Bounds on the charge gap of an acyclic C₁₁H₁₃ radical in the Hubbard model

The molecule is C₁₁H₁₃, with the SMILES [CH2]C=CC(C=CC=C)=CC=C. Its 11 carbons, numbered in that order, have one π orbital each, and the 10 bonds are 1–2–…–8, 9–10–11 and 4–9. The Hamiltonian is H = −t Σ hᵢⱼ + U Σ nᵢ↑nᵢ↓, where hᵢⱼ = Σσ (c†ᵢσ cⱼσ + h.c.) hops along a bond. Here t = 1 and U = 2, so energies are in units of t.

E(N) is the lowest energy of this finite lattice model with N π electrons and any spin. We bound Δ = E(12) + E(10) − 2E(11), the model's ionization energy less its electron affinity.

Bounds are rounded outwards (lower ones down, upper ones up). Differences and percentages come from the printed numbers.

The Hückel levels are ±2.084, ±1.572, ±1.414, ±1, ±0.432 and 0, so 11 free electrons leave an open shell, with one in the orbital at 0. Atom by atom, the frontier orbital is (0.50, 0, −0.50, 0, 0, 0, 0, 0, 0.50, 0, −0.50) at 0. The graph is bipartite, so particle–hole symmetry gives E(12) = E(10) + 2.

energy | N = 10 | N = 11 | N = 12 | second difference
free electrons | −13.004 | −13.004 | −13.004 | 0.000
least interaction energy | 0 | 0 | 2 | 2
best determinant found (upper bounds) | −8.464 | −7.836 | −6.464 | 0.744
Lanczos vector (upper bounds) | −9.265 | −8.561 | −7.265 | 0.592

The Lanczos vectors have spins 0, 1/2 and 0. To prove Δ > 0, lower bounds on E(10) and E(12) must add up to more than 2×(−8.561) = −17.122. For each N we minimize ⟨H⟩ over moments for which ⟨A†B⟩ is a positive semidefinite matrix and ⟨A†(Σnᵢ − N)⟩ = 0, averaging over the symmetry (1↔11, 2↔10, 3↔9), and verify the dual solution in interval arithmetic. For N = 11 every multiplet has a member with total Sᶻ = ½, so that is fixed too. Rung 0 draws A and B from 1, cᵢσ, nᵢ, nᵢ↑nᵢ↓, cᵢ↑cᵢ↓ and the spins Sᵢ, and each later rung adds a family, all together with adjoints, spin-rotated images and i ↔ j.

rung | added | most moments | seconds | E(10) ≥ | E(11) ≥ | E(12) ≥ | Δ ≥ | Δ ≤
0 | – | 285 | 0.5 | −13.004 | −13.004 | −11.004 | −6.886 | 9.478
1 | nᵢ↓cᵢ↑ on the 11 atoms | 384 | 0.5 | −9.862 | −9.050 | −7.862 | −0.602 | 1.570
2 | Sᶻᵢcⱼ↑ + S⁻ᵢcⱼ↓ on the 10 bonds | 700 | 2.0 | −9.541 | −8.770 | −7.541 | 0.040 | 1.010
3 | Sᶻᵢcₖ↑ + S⁻ᵢcₖ↓ on the 10 pairs i, k two bonds apart | 1188 | 6.1 | −9.415 | −8.677 | −7.415 | 0.292 | 0.824
4 | nᵢcⱼ↑ on the 10 bonds | 1797 | 18 | −9.384 | −8.666 | −7.384 | 0.354 | 0.802
5 | c†ᵢσ cⱼσ′ and cᵢσ cⱼσ′ on the 10 bonds | 2170 | 28 | −9.381 | −8.661 | −7.381 | 0.360 | 0.792
6 | c†ⱼ↓cᵢ↑cᵢ↓ on the 10 bonds | 2911 | 50 | −9.332 | −8.624 | −7.332 | 0.458 | 0.718

Rung 2 is the first to prove Δ > 0. By the last, 11 electrons are favoured over both 10 and 12 for every chemical potential between −8.561 + 9.332 = 0.771 and −7.332 + 8.561 = 1.229. Rung 6 shows that the determinants' 0.744 is too high. The last brackets on the three energies are 0.067, 0.063 and 0.067 wide, which makes that on Δ 0.260 wide, or 44% of the trial states' |Δ|.

Rung 6 gives these bounds when it is told less about the sector.

rung 6 with | E(10) ≥ | E(11) ≥ | E(12) ≥ | Δ ≥ | Δ ≤
no condition on Sᶻ | −9.332 | −8.654 | −7.332 | 0.458 | 0.778
only ⟨Σnᵢ⟩ = N | −9.332 | −8.654 | −7.332 | 0.458 | 0.778

These are some of the last rung's uncertified moments, with the symmetry-averaged trial states' in brackets.

moment | N = 10 | N = 11 | N = 12
⟨n₁⟩ | 0.864 (0.852) | 1.000 (1.000) | 1.136 (1.149)
⟨n₂⟩ | 0.931 (0.931) | 1.000 (1.000) | 1.069 (1.069)
⟨n₃⟩ | 0.823 (0.803) | 1.000 (1.000) | 1.177 (1.197)
⟨n₄⟩ | 0.910 (0.914) | 1.000 (1.000) | 1.090 (1.086)
⟨n₅⟩ | 0.969 (0.988) | 1.000 (1.000) | 1.031 (1.012)
⟨n₆⟩ | 0.944 (0.960) | 1.000 (1.000) | 1.056 (1.040)
⟨n₇⟩ | 0.978 (0.990) | 1.000 (1.000) | 1.022 (1.010)
Σ⟨nᵢ↑nᵢ↓⟩ | 1.389 (1.451) | 1.707 (1.758) | 2.389 (2.451)

For other values of U rung 5 gives:

U | E(10) | E(11) | E(12) | Δ ≥ | trial Δ | Δ ≤
1 | [−10.950, −10.918] | [−10.582, −10.549] | [−9.950, −9.918] | 0.198 | 0.262 | 0.328
4 | [−7.314, −7.030] | [−6.031, −5.845] | [−3.314, −3.030] | 1.062 | 1.630 | 2.002
8 | [−5.315, −4.940] | [−3.496, −3.344] | [2.685, 3.060] | 4.058 | 4.808 | 5.112
16 | [−3.918, −3.576] | [−1.814, −1.743] | [12.082, 12.424] | 11.650 | 12.334 | 12.476